Orientation of ⁸⁹Y¹H in 300 kV/cm and 500 GW/cm²

Treat ⁸⁹Y¹H as a rigid linear rotor with B = 135.7 GHz. A static field of 300 kV/cm acts on its dipole of 1.84 D, and a nonresonant laser of 500 GW/cm², polarized along that field, acts on its polarizability anisotropy of −4.5 Å³ (B3LYP/def2-TZVPPD). The coupling is 0.5034 GHz per D·kV/cm and 0.3163 GHz per Å³·GW/cm². In units of B, rounded, with constants dropped and nuclear spin ignored,

H = J² − 2.05 cos θ + 5.24 cos²θ,

where θ is the angle between axis and field. The angular momentum J has projection M = 1 on the field. Bound the lowest energy E in this sector, and its ⟨cos θ⟩. All claims are about this model, not about experiment.

Bounds, including derived ones and the tabulated min U and max U, are rounded outwards (lower ones down, upper ones up). Slacks come from the printed numbers.

Put c = cos θ and write the state's θ dependence as (1 − c²)^(1/2)f(c). Then H takes f to −(1 − c²)f″ + 4cf′ + (2 − 2.05c + 5.24c²)f. Dropping the derivatives gives E ≥ 1.79, from c = 0.196. The field-free state f = 1 has ⟨c⟩ = 0 and ⟨c²⟩ = 0.2, so E ≤ 3.0480.

For f = exp(∫W dc) the local energy is

U = 2 − 2.05c + 5.24c² + 4cW − (1 − c²)(W′ + W²),

and Barta's inequalities put E between its least and greatest values on [−1, 1]. The least is concave in W, so finding a good polynomial W is a convex problem.

W = 0.2 gives U = 1.96 − 1.25c + 5.28c², with minimum 1.886 at c = 0.12.

W = 0.364 − 0.917c gives U ≈ 2.7845 + 0.07358c − 0.05339c² − 0.66758c³ + 0.84089c⁴, with minima 2.7743 at c = −0.19 and 2.7741 at c = 0.59.

W = 0.3738 − 0.937c + 0.052c² gives U ≈ 2.79727 + 0.0417c − 0.22212c² − 0.29105c³ + 0.91414c⁴ − 0.09745c⁵ + 0.0027c⁶, with minima 2.7803 at c = −0.29 and 2.7800 at c = 0.47.

In the table, Ritz's upper bound uses a polynomial f of one degree more than W. Degree 25 gives E ≤ 2.80969044, which is 0.238 below the field-free state's energy. Slack is the distance from min U up to that bound, relative to 0.238. The moments are those of the dual optimum, an uncertified distribution on the lowest points of U.

degree of W | min U | slack | max U | Ritz | ⟨c⟩ | ⟨c²⟩ | time
0 | 1.88 | 391% | 8.5 | 2.892 | 0.111 | 0.012 | 30 ms
1 | 2.774 | 15% | 4.2 | 2.8137 | 0.129 | 0.165 | 50 ms
2 | 2.779 | 13% | 3.9 | 2.80998 | 0.124 | 0.163 | 60 ms
3 | 2.8067 | 1.3% | 3.16 | 2.809701 | 0.125 | 0.171 | 90 ms
5 | 2.80938 | 0.13% | 2.891 | 2.80969045 | 0.125 | 0.171 | 100 ms
7 | 2.809658 | 0.014% | 2.825 | 2.80969044 | 0.124 | 0.171 | 200 ms
10 | 2.80968946 | 0.00041% | 2.81056 | 2.80969044 | 0.124 | 0.171 | 400 ms

The state of degree 25 has ⟨c⟩ = 0.124 and ⟨c²⟩ = 0.171. Altogether 2.80968946 ≤ E ≤ 2.80969044, or about 381.3 GHz for ⁸⁹Y¹H. Ritz's bound is at least as close as Barta's in every row. The constant W = 2.05/4 would make U flat, and the bound exact, if the cos²θ coupling were W² ≈ 0.263 in place of −5.24.

E is concave in the coupling x = 2.05 of cos θ, with slope −⟨cos θ⟩. Lower bounds on either side (each from its own W), with the Ritz bound at x (rounded up), therefore enclose the slope. W of degree 0 gives E ≥ 0.4 at x = −7.95 and E ≥ −1.4 at 12.05, so (0.4 − 2.9)/10 ≤ ⟨cos θ⟩ ≤ (2.9 + 1.4)/10, or −0.25 ≤ ⟨cos θ⟩ ≤ 0.43. W of degree 1 gives E ≥ 2.87 at x = 1.05 and E ≥ 2.61 at 3.05, so (2.87 − 2.81)/1 ≤ ⟨cos θ⟩ ≤ (2.81 − 2.61)/1, or 0.06 ≤ ⟨cos θ⟩ ≤ 0.20. W of degree 10 gives E ≥ 2.8109311 at x = 2.04 and E ≥ 2.8084419 at 2.06, so (2.8109311 − 2.8096905)/0.01 ≤ ⟨cos θ⟩ ≤ (2.8096905 − 2.8084419)/0.01, or 0.12406 ≤ ⟨cos θ⟩ ≤ 0.12486. The mean dipole of ⁸⁹Y¹H along the field is between 0.2282 and 0.2298 D.

Gaps and ratios use the printed bounds unless stated. Intermediate decimals and uncertified values are each rounded from full precision. The final lower bound is the table's at degree 10.